Two-electron density-matrix bounds for fluoroethylene (H₂CCHF) with C2–F at 2.3 Å, (8e, 7o)

The model geometry is planar Cs, with these bond lengths in Å: C1–C2 1.31; C2–F 1.34; C1–H1 1.08; C1–H2 1.07; C2–H3 1.08. Angles: F–C2–C1 122°, H1–C1–C2 121°, H2–C1–C2 121°, H3–C2–C1 126°. Dihedral: H1–C1–C2–F 0°. From there C2–F is set to 2.3 Å, the pieces moving rigidly. H is the Coulomb Hamiltonian of 8 electrons in the 7 natural orbitals of a ¹A′ CASSCF/cc-pVDZ solution, with 8 inner orbitals (8 a′) kept full. This finite model is defined by its integrals in double precision, and its lower bounds say nothing about the continuum.

Orbitals (Cs labels; main atomic weights):
1 (a″): F 2pπ
2 (a′): σ(C2–H3); H3 1s 42%, C2 2p 35%
3 (a″): π(C1–C2); C2 2p 51%, C1 2p 49%
4 (a′): σ(C2–F); F 2p 63%, C2 2p 29%
5 (a′): σ*(C2–F); C2 2p 46%, F 2p 37%
6 (a″): π*(C1–C2); C1 2p 50%, C2 2p 49%
7 (a′): σ*(C2–H3); H3 1s 55%, C2 2p 28%

The determinant Φ with occupations |2222000⟩ lies at −176.6810 hartree. E is H's lowest singlet eigenvalue, in millihartree (mEh) from there, and −E will be called the correlation energy. How closely does each positivity condition bound E, and what does it forbid?

Energy bounds are rounded outwards (lower ones down, upper ones up). The gaps and percentages that follow come from the printed numbers, and are rounded down where marked ≥.

⟨H⟩ is linear in the one- and two-electron density matrices (the moments), so its minimum under conditions that every state obeys is a lower bound, here certified in interval arithmetic. The minimizing moments are called the optimum. With annihilators a, occupations n = a†a and their total N, ⟨B†B⟩ ≥ 0 for any linear combination B of monomials aa (D), a†a† (Q) or a†a (G). For aaa (T1) or a†aa (T2), the three-electron terms cancel in ⟨B†B + BB†⟩ ≥ 0. The moments are spin-invariant, and obey the sum rules ⟨X(N − 8)⟩ = ⟨XS_z⟩ = 0 for X = 1 or a†a. So the 8 electrons form 10 singlet and 18 triplet pairs, and the 6 holes 6 and 9. The 353 distinct moments fill blocks of these sizes.
operators | A′ | A″
D, Q, spin 0 | 16 | 12
D, Q, spin 1 | 9 | 12
G, spin 0 | 25 | 24
G, spin 1 | 25 | 24
T1, spin 1/2 | 56 | 56
T1, spin 3/2 | 16 | 19
T2, spin 1/2 | 172 | 171
T2, spin 3/2 | 72 | 75

H couples Φ by V = 242 mEh to a function with occupations |2220200⟩ that lies Δ = 432 above it, so those two alone reach about Δ/2 − √(V² + Δ²/4) = −108. Full CI (254 ¹A′ functions) gives a state Ψ with the leading weights |2222000⟩ 0.788, |2220200⟩ 0.153, |2202020⟩ 0.032, |2211110⟩ 0.0069, |2200220⟩ 0.0063, |2022002⟩ 0.0054 and occupations 1.999, 1.980, 1.913, 1.668, 0.334, 0.089, 0.018. Ψ proves E ≤ −161.179 and is numerically exact, so a lower bound's gap to that is its own slack. Among cheaper upper bounds, CISD (49 functions) gives −148.1, CISDT (131 functions) gives −149.4 and CISDTQ (218 functions) gives −160.92.

In the ladder, Pauli caps each spin orbital at one electron. An eigenvalue is the least value of a condition's mean square over B with coefficients of norm 1, and the last column has those below −10⁻⁵ of the next two conditions, at each optimum.
conditions | E ≥ | gap | gap over −E | seconds | eigenvalues
D | −6541 | 6379.821 | 3958% | 0.03 | Q −3.0, G −12
D+Pauli | −5534 | 5372.821 | 3333% | 0.04 | Q −1.0, G −6.0
DQ | −415 | 253.821 | 157% | 0.04 | G −0.95, T1 −0.32
DG | −191.3 | 30.121 | 19% | 0.06 | Q −0.18, T1 −0.17
DQG | −168.81 | 7.631 | 4.7% | 0.08 | T1 −0.011, T2 −0.021
DQG+T1 | −163.33 | 2.151 | 1.3% | 0.2 | T2 −0.0042
DQG+T2 | −161.416 | 0.237 | 0.15% | 1.1 | T1 −0.00005
DQG+T1+T2 | −161.406 | 0.227 | 0.14% | 1.3 | –

D alone lets orbital 2 [σ(C2–H3)] hold 3.84 electrons, and Pauli closes 16% of the D gap.

The D+Pauli optimum violates Q, for example on orbital 1 [F 2pπ]. For B = a†₁↑a†₁↓, B†B = (1−n₁↑)(1−n₁↓) = 1 − n₁↑ − n₁↓ + n₁↑n₁↓ has the rounded mean 0.000 in Ψ, but −0.994 in that optimum. In all, Q closes 95% of the D+Pauli gap. Imposing this inequality alone gives E ≥ −4625, or 18% of the gain from Q.

The DQ optimum violates G, for example on orbitals 3 [π(C1–C2)], 5 [σ*(C2–F)] and 6 [π*(C1–C2)]. Take B₁ = a†₆↑a₅↓ and B₂ = a†₃↑a₅↓.
rounded mean of | Ψ | DQ
B₁†B₁ = n₅↓(1−n₆↑) = n₅↓ − n₅↓n₆↑ | 0.156 | 0.069
B₂†B₂ = (1−n₃↑)n₅↓ = n₅↓ − n₃↑n₅↓ | 0.008 | 0.061
B₁†B₂ = −n₅↓a†₃↑a₆↑ | −0.003 | −0.210
In the last column the cross term's size exceeds the Cauchy–Schwarz limit √(0.069×0.061) = 0.065. For B = B₁ + B₂, ⟨B†B⟩ = 0.069 + 0.061 − 2×0.210 = −0.290, against 0.158 in Ψ. In all, G closes 97% of the DQ gap. Imposing this 2×2 block alone gives E ≥ −408, or 2.8% of the gain from G. All of G on these 3 orbitals gives E ≥ −400, or 6.1% of that gain.

Q closes 75% of the DG gap. Its eigenvalue −0.18 at that optimum belongs to B = 0.65 a†₁↑a†₁↓ + 0.57 a†₄↑a†₄↓ + 0.35 a†₅↑a†₅↓ + 0.25 a†₃↑a†₃↓ + 0.16 a†₄↑a†₅↓ + …

The DQG optimum violates T1, for example on orbitals 3 [π(C1–C2)], 4 [σ(C2–F)], 5 [σ*(C2–F)] and 6 [π*(C1–C2)]. Take B₁ = a₅↑a₃↓a₃↑ and B₂ = a₆↑a₄↓a₃↑ (braces are anticommutators).
rounded mean of | Ψ | DQG
{B₁†, B₁} = n₃↑n₃↓n₅↑ + (1−n₃↑)(1−n₃↓)(1−n₅↑) = 1 − n₃↑ − n₃↓ − n₅↑ + n₃↑n₃↓ + n₃↑n₅↑ + n₃↓n₅↑ | 0.188 | 0.186
{B₂†, B₂} = n₃↑n₄↓n₆↑ + (1−n₃↑)(1−n₄↓)(1−n₆↑) | 0.005 | 0.002
{B₁†, B₂} = [n₃↑ + (1−n₃↑)]a†₃↓a†₅↑a₆↑a₄↓ = a†₃↓a†₅↑a₆↑a₄↓ | −0.026 | −0.038
In the last column the cross term's size exceeds the Cauchy–Schwarz limit √(0.186×0.002) = 0.019. For B = B₁ + 4B₂, ⟨B†B + BB†⟩ = 0.186 + 16×0.002 − 8×0.038 = −0.086, against 0.060 in Ψ. In all, T1 closes 72% of the DQG gap. Imposing this 2×2 block alone gives E ≥ −168.50, or 5.7% of the gain from T1. All of T1 on these 4 orbitals gives E ≥ −167.69, or 20% of that gain.

The DQG optimum violates T2, for example on orbitals 3 [π(C1–C2)], 4 [σ(C2–F)], 5 [σ*(C2–F)] and 6 [π*(C1–C2)]. Take B₁ = a†₄↓a₃↓a₃↑ and B₂ = a†₅↑a₆↑a₃↑.
rounded mean of | Ψ | DQG
{B₁†, B₁} = n₃↑n₃↓(1−n₄↓) + (1−n₃↑)(1−n₃↓)n₄↓ = n₄↓ + n₃↑n₃↓ − n₃↑n₄↓ − n₃↓n₄↓ | 0.188 | 0.185
{B₂†, B₂} = n₃↑(1−n₅↑)n₆↑ + (1−n₃↑)n₅↑(1−n₆↑) | 0.005 | 0.002
{B₁†, B₂} = [n₃↑ + (1−n₃↑)]a†₃↓a†₅↑a₆↑a₄↓ = a†₃↓a†₅↑a₆↑a₄↓ | −0.026 | −0.038
In the last column the cross term's size exceeds the Cauchy–Schwarz limit √(0.185×0.002) = 0.019. For B = B₁ + 4B₂, ⟨B†B + BB†⟩ = 0.185 + 16×0.002 − 8×0.038 = −0.087, against 0.060 in Ψ. In all, T2 closes 97% of the DQG gap. Imposing this 2×2 block alone gives E ≥ −168.48, or 4.5% of the gain from T2. All of T2 on these 4 orbitals gives E ≥ −167.37, or 19% of that gain.

The DQG+T1 optimum violates T2, for example on orbitals 3 [π(C1–C2)], 4 [σ(C2–F)], 5 [σ*(C2–F)] and 6 [π*(C1–C2)]. Take B₁ = a†₆↓a₄↑a₃↑, B₂ = a†₃↓a₆↑a₄↑ and B₃ = a†₄↓a₅↑a₄↑.
rounded mean of | Ψ | DQG+T1
{B₁†, B₁} = n₃↑n₄↑(1−n₆↓) + (1−n₃↑)(1−n₄↑)n₆↓ = n₆↓ + n₃↑n₄↑ − n₃↑n₆↓ − n₄↑n₆↓ | 0.80221 | 0.79547
{B₂†, B₂} = (1−n₃↓)n₄↑n₆↑ + n₃↓(1−n₄↑)(1−n₆↑) | 0.18808 | 0.19342
{B₃†, B₃} = n₄↑(1−n₄↓)n₅↑ + (1−n₄↑)n₄↓(1−n₅↑) | 0.00444 | 0.00404
{B₁†, B₂} = [n₄↑ + (1−n₄↑)]a†₃↑a†₃↓a₆↓a₆↑ = a†₃↑a†₃↓a₆↓a₆↑ | −0.19150 | −0.19323
{B₁†, B₃} = [n₄↑ + (1−n₄↑)]a†₃↑a†₄↓a₆↓a₅↑ = a†₃↑a†₄↓a₆↓a₅↑ | −0.04419 | −0.04632
{B₂†, B₃} = −[n₄↑ + (1−n₄↑)]a†₄↓a†₆↑a₅↑a₃↓ = −a†₄↓a†₆↑a₅↑a₃↓ | 0.02611 | 0.02642
For B = B₁ − 2B₂ + 22B₃, the last column gives ⟨B†B + BB†⟩ = 0.79547 + 4×0.19342 + 484×0.00404 + 4×0.19323 − 44×0.04632 − 88×0.02642 = −0.06561, against 0.22745 in Ψ. In all, T2 closes 89% of the DQG+T1 gap. Imposing this 3×3 block alone gains next to nothing. All of T2 on these 4 orbitals gains next to nothing.

The optima's moments, here and above, are uncertified. In this selection, n with no arrow counts both spins, and S is an orbital's spin.
rounded mean of | Ψ | DQG+T1+T2 | DQG+T1 | DQG | DQ
n₁ | 1.999 | 1.999 | 1.996 | 1.997 | 1.339
n₂ | 1.980 | 1.979 | 1.977 | 1.975 | 1.763
n₃ | 1.913 | 1.912 | 1.908 | 1.900 | 1.764
n₄ | 1.668 | 1.668 | 1.670 | 1.668 | 1.728
n₅ | 0.334 | 0.334 | 0.337 | 0.340 | 0.677
n₆ | 0.089 | 0.089 | 0.092 | 0.098 | 0.494
n₇ | 0.018 | 0.019 | 0.019 | 0.023 | 0.235
a†₅↑a†₅↓a₄↓a₄↑ | −0.365 | −0.365 | −0.364 | −0.368 | −0.274
a†₆↑a†₆↓a₃↓a₃↑ | −0.192 | −0.192 | −0.193 | −0.202 | −0.184
a†₇↑a†₇↓a₂↓a₂↑ | −0.082 | −0.083 | −0.083 | −0.092 | −0.132
S₅·S₆ | −0.005 | −0.006 | −0.006 | −0.003 | −0.127
S₃·S₄ | −0.005 | −0.005 | −0.006 | −0.005 | 0.049

So −161.406 ≤ E ≤ −161.179. CISD provably holds at least 148.1/168.81 ≥ 87.7% of the correlation energy by DQG, and 148.1/161.406 ≥ 91.7% by DQG+T1+T2.